Is the CCSD density matrix that of any state? S-nitrosomethanethiol (CH₃SNO) with its C–S–N–O dihedral at 90°, (6e, 6o)

The model geometry is Cs, with these bond lengths in Å: C–S 1.79; N–S 1.82; N–O 1.17; C–H1, C–H3 1.09; C–H2 1.10. Angles: N–S–C 102°, O–N–S 117°, H2–C–S 107°, H1–C–S 111°. Dihedrals: H1–C–S–N −119°, O–N–S–C 0°, N–S–C–H2 0°. From there the two halves turn rigidly about N–S, until the dihedral C–S–N–O is 90°. H is the Coulomb Hamiltonian of 6 electrons in the 6 natural orbitals of a singlet CASSCF/6-31G solution, with 17 inner orbitals kept full. This finite model is defined by its integrals in double precision, and its lower bounds say nothing about the continuum.

Orbitals (main atomic weights):
1: σ(C–H3); C 2p 47%, H3 1s 41%
2: σ(N–S); N 2p 53%, S 3p 42%
3: π(N–O); O 2p 56%, N 2p 44%
4: π*(N–O); N 2p 55%, O 2p 44%
5: σ*(N–S); S 3p 46%, N 2p 34%
6: σ*(C–H3); H3 1s 55%, C 2p 29%

The determinant Φ with occupations |222000⟩ lies at −566.1805 hartree. E is H's lowest singlet eigenvalue, in millihartree (mEh) from there, and −E will be called the correlation energy. Which positivity conditions do the CCSD moments break, and does that take the CCSD energy below E?

Energy bounds are rounded outwards (lower ones down, upper ones up), and the Hartree–Fock, MP2, CCSD and CCSD(T) energies towards E. The bounds' gaps, and the percentages that follow, come from the printed numbers.

⟨H⟩ is linear in the one- and two-electron density matrices (the moments), so its minimum under conditions that every state obeys is a lower bound, here certified in interval arithmetic. The minimizing moments are called the optimum. With annihilators a, occupations n = a†a and their total N, ⟨B†B⟩ ≥ 0 for any linear combination B of monomials aa (D), a†a† (Q) or a†a (G). For aaa (T1) or a†aa (T2), the three-electron terms cancel in ⟨B†B + BB†⟩ ≥ 0. The moments are spin-invariant, and obey the sum rules ⟨X(N − 6)⟩ = ⟨XS_z⟩ = 0 for X = 1 or a†a.

Full CI (175 singlet functions) gives a state Ψ with the leading weights |222000⟩ 0.907, |220200⟩ 0.054, |202020⟩ 0.025, |022002⟩ 0.0079, |211110⟩ 0.0033, |200220⟩ 0.0017. Ψ proves E ≤ −99.090 and is numerically exact, so a lower bound's gap to that is its own slack. MP2, CCSD (iterated from the CISD amplitudes) and CCSD(T) are floating-point values for the same H, on the restricted Hartree–Fock solution that Φ relaxes to. Its HOMO–LUMO gap is 0.68 hartree. In mEh from Φ, it lies at −0.254, MP2 at −61.279, CCSD at −98.848 and CCSD(T) at −98.989.

The CCSD moments are symmetrized matrix elements between its left (Λ) and right states. They obey the sum rules and give its energy, but since the two states differ, squares need not be positive. Like the optima, they are uncertified. In this selection, n with no arrow counts both spins.
rounded mean of | Ψ | CCSD | DQG+T1+T2 | DQG
n₁ | 1.982 | 1.982 | 1.982 | 1.982
n₂ | 1.943 | 1.943 | 1.942 | 1.939
n₃ | 1.884 | 1.884 | 1.884 | 1.881
n₄ | 0.117 | 0.116 | 0.117 | 0.119
n₅ | 0.057 | 0.057 | 0.057 | 0.061
n₆ | 0.018 | 0.018 | 0.018 | 0.018
a†₄↑a†₄↓a₃↓a₃↑ | −0.230 | −0.230 | −0.230 | −0.233
a†₅↑a†₅↓a₂↓a₂↑ | −0.161 | −0.161 | −0.161 | −0.165
a†₆↑a†₆↓a₁↓a₁↑ | −0.093 | −0.093 | −0.093 | −0.093

An eigenvalue is the least value of a condition's mean square over B with coefficients of norm 1. For the CCSD moments:
condition | eigenvalue | its operator B
D | −0.00018 | 0.73 a₅↓a₅↑ − 0.65 a₄↓a₄↑ − 0.16 a₃↓a₃↑ + 0.12 a₂↓a₂↑ + …
Q | −0.00016 | 0.70 a†₃↑a†₃↓ − 0.69 a†₂↑a†₂↓ + 0.16 a†₄↑a†₄↓ − 0.11 a†₅↑a†₅↓ + …
G | −0.00044 | 0.53 a†₂↑a₅↑ + 0.53 a†₂↓a₅↓ + 0.45 a†₃↑a₄↑ + 0.45 a†₃↓a₄↓ + …
T1 | above −10⁻⁵ | –
T2 | −0.00036 | 0.55 n₄↓a₃↑ + 0.53 n₄↑a₃↑ − 0.38 n₃↓a₃↑ − 0.34 a†₃↓a₄↓a₄↑ + 0.14 n₅↑a₃↑ + …

CCSD violates D, for example on orbitals 3 [π(N–O)], 4 [π*(N–O)] and 5 [σ*(N–S)]. Take B₁ = a₃↓a₃↑, B₂ = a₄↓a₄↑ and B₃ = a₅↓a₅↑.
rounded mean of | Ψ | CCSD
B₁†B₁ = n₃↑n₃↓ | 0.94016 | 0.94052
B₂†B₂ = n₄↑n₄↓ | 0.05656 | 0.05612
B₃†B₃ = n₅↑n₅↓ | 0.02677 | 0.02670
B₁†B₂ = a†₃↑a†₃↓a₄↓a₄↑ | −0.23015 | −0.22964
B₁†B₃ = a†₃↑a†₃↓a₅↓a₅↑ | −0.00435 | −0.00425
B₂†B₃ = a†₄↑a†₄↓a₅↓a₅↑ | 0.00263 | 0.00268
For B = 7B₁ + 29B₂ − 2B₃, the last column gives ⟨B†B⟩ = 49×0.94052 + 841×0.05612 + 4×0.02670 − 406×0.22964 + 28×0.00425 − 116×0.00268 = −0.03652, against 0.11770 in Ψ.

CCSD violates Q, for example on orbitals 2 [σ(N–S)], 3 [π(N–O)], 4 [π*(N–O)] and 5 [σ*(N–S)]. Take B₁ = a†₄↑a†₅↓, B₂ = a†₄↓a†₅↑ and B₃ = a†₂↑a†₃↓.
rounded mean of | Ψ | CCSD
B₁†B₁ = (1−n₄↑)(1−n₅↓) = 1 − n₄↑ − n₅↓ + n₄↑n₅↓ | 0.91646 | 0.91527
B₂†B₂ = (1−n₄↓)(1−n₅↑) = 1 − n₄↓ − n₅↑ + n₄↓n₅↑ | 0.91646 | 0.91527
B₃†B₃ = (1−n₂↑)(1−n₃↓) = 1 − n₂↑ − n₃↓ + n₂↑n₃↓ | 0.00329 | 0.00160
B₁†B₂ = a₅↓a₄↑a†₄↓a†₅↑ = a†₄↓a†₅↑a₅↓a₄↑ | −0.00149 | −0.00158
B₁†B₃ = a₅↓a₄↑a†₂↑a†₃↓ = a†₂↑a†₃↓a₅↓a₄↑ | 0.02175 | 0.02256
B₂†B₃ = a₅↑a₄↓a†₂↑a†₃↓ = a†₂↑a†₃↓a₅↑a₄↓ | −0.03245 | −0.03181
For B = 2B₁ − 3B₂ − 77B₃, the last column gives ⟨B†B⟩ = 4×0.91527 + 9×0.91527 + 5929×0.00160 + 12×0.00158 − 308×0.02256 − 462×0.03181 = −0.24083, against 9.74737 in Ψ.

CCSD violates G, for example on orbitals 2 [σ(N–S)], 3 [π(N–O)], 4 [π*(N–O)] and 5 [σ*(N–S)]. Take B₁ = a†₄↑a₂↓, B₂ = a†₃↑a₄↓ and B₃ = a†₃↑a₅↓.
rounded mean of | Ψ | CCSD
B₁†B₁ = n₂↓(1−n₄↑) = n₂↓ − n₂↓n₄↑ | 0.915955 | 0.914703
B₂†B₂ = (1−n₃↑)n₄↓ = n₄↓ − n₃↑n₄↓ | 0.056943 | 0.056565
B₃†B₃ = (1−n₃↑)n₅↓ = n₅↓ − n₃↑n₅↓ | 0.002854 | 0.001110
B₁†B₂ = a†₂↓a₄↑a†₃↑a₄↓ = a†₂↓a†₃↑a₄↓a₄↑ | −0.001359 | −0.001640
B₁†B₃ = a†₂↓a₄↑a†₃↑a₅↓ = a†₂↓a†₃↑a₅↓a₄↑ | −0.032446 | −0.031811
B₂†B₃ = (1 − n₃↑)a†₄↓a₅↓ | −0.001125 | −0.001155
For B = 2B₁ + B₂ + 53B₃, the last column gives ⟨B†B⟩ = 4×0.914703 + 0.056565 + 2809×0.001110 − 4×0.001640 − 212×0.031811 − 106×0.001155 = −0.039555, against 4.734411 in Ψ.

The lower bounds L are:
conditions | L | gap over −E | seconds
DQ | −313.811 | 217% | 0.05
DQG | −101.490 | 2.4% | 0.09
DQG+T1 | −99.441 | 0.35% | 0.2
DQG+T1+T2 | −99.170 | 0.081% | 1.1
Each comes with an identity ⟨H⟩ − L = a sum of squares, which holds for any moments that obey the sum rules. Split by condition, the certificates found give, in mEh:
certificate | moments | D | Q | G | T1 | T2 | rounding | ⟨H⟩ − L
DQ | Ψ | 101.588 | 113.132 | – | – | – | 0.001 | 214.721
DQ | CCSD | 102.214 | 112.749 | – | – | – | 0.000 | 214.963
DQG | Ψ | 0.318 | 0.292 | 1.790 | – | – | 0.000 | 2.400
DQG | CCSD | 0.251 | 0.306 | 2.085 | – | – | 0.000 | 2.642
DQG+T1 | Ψ | 0.061 | 0.080 | 0.142 | 0.068 | – | 0.000 | 0.351
DQG+T1 | CCSD | −0.011 | −0.039 | 0.480 | 0.164 | – | −0.001 | 0.593
DQG+T1+T2 | Ψ | 0.000 | 0.000 | 0.061 | 0.002 | 0.015 | 0.002 | 0.080
DQG+T1+T2 | CCSD | 0.003 | 0.002 | 0.174 | 0.008 | 0.135 | 0.000 | 0.322

CCSD is at least 0.242 mEh above E (about 0.24% of −E), although no state has its moments. CCSD(T) is at least 0.101 mEh above E (about 0.10% of −E). MP2 is at least 37.811 mEh above E (about 38% of −E).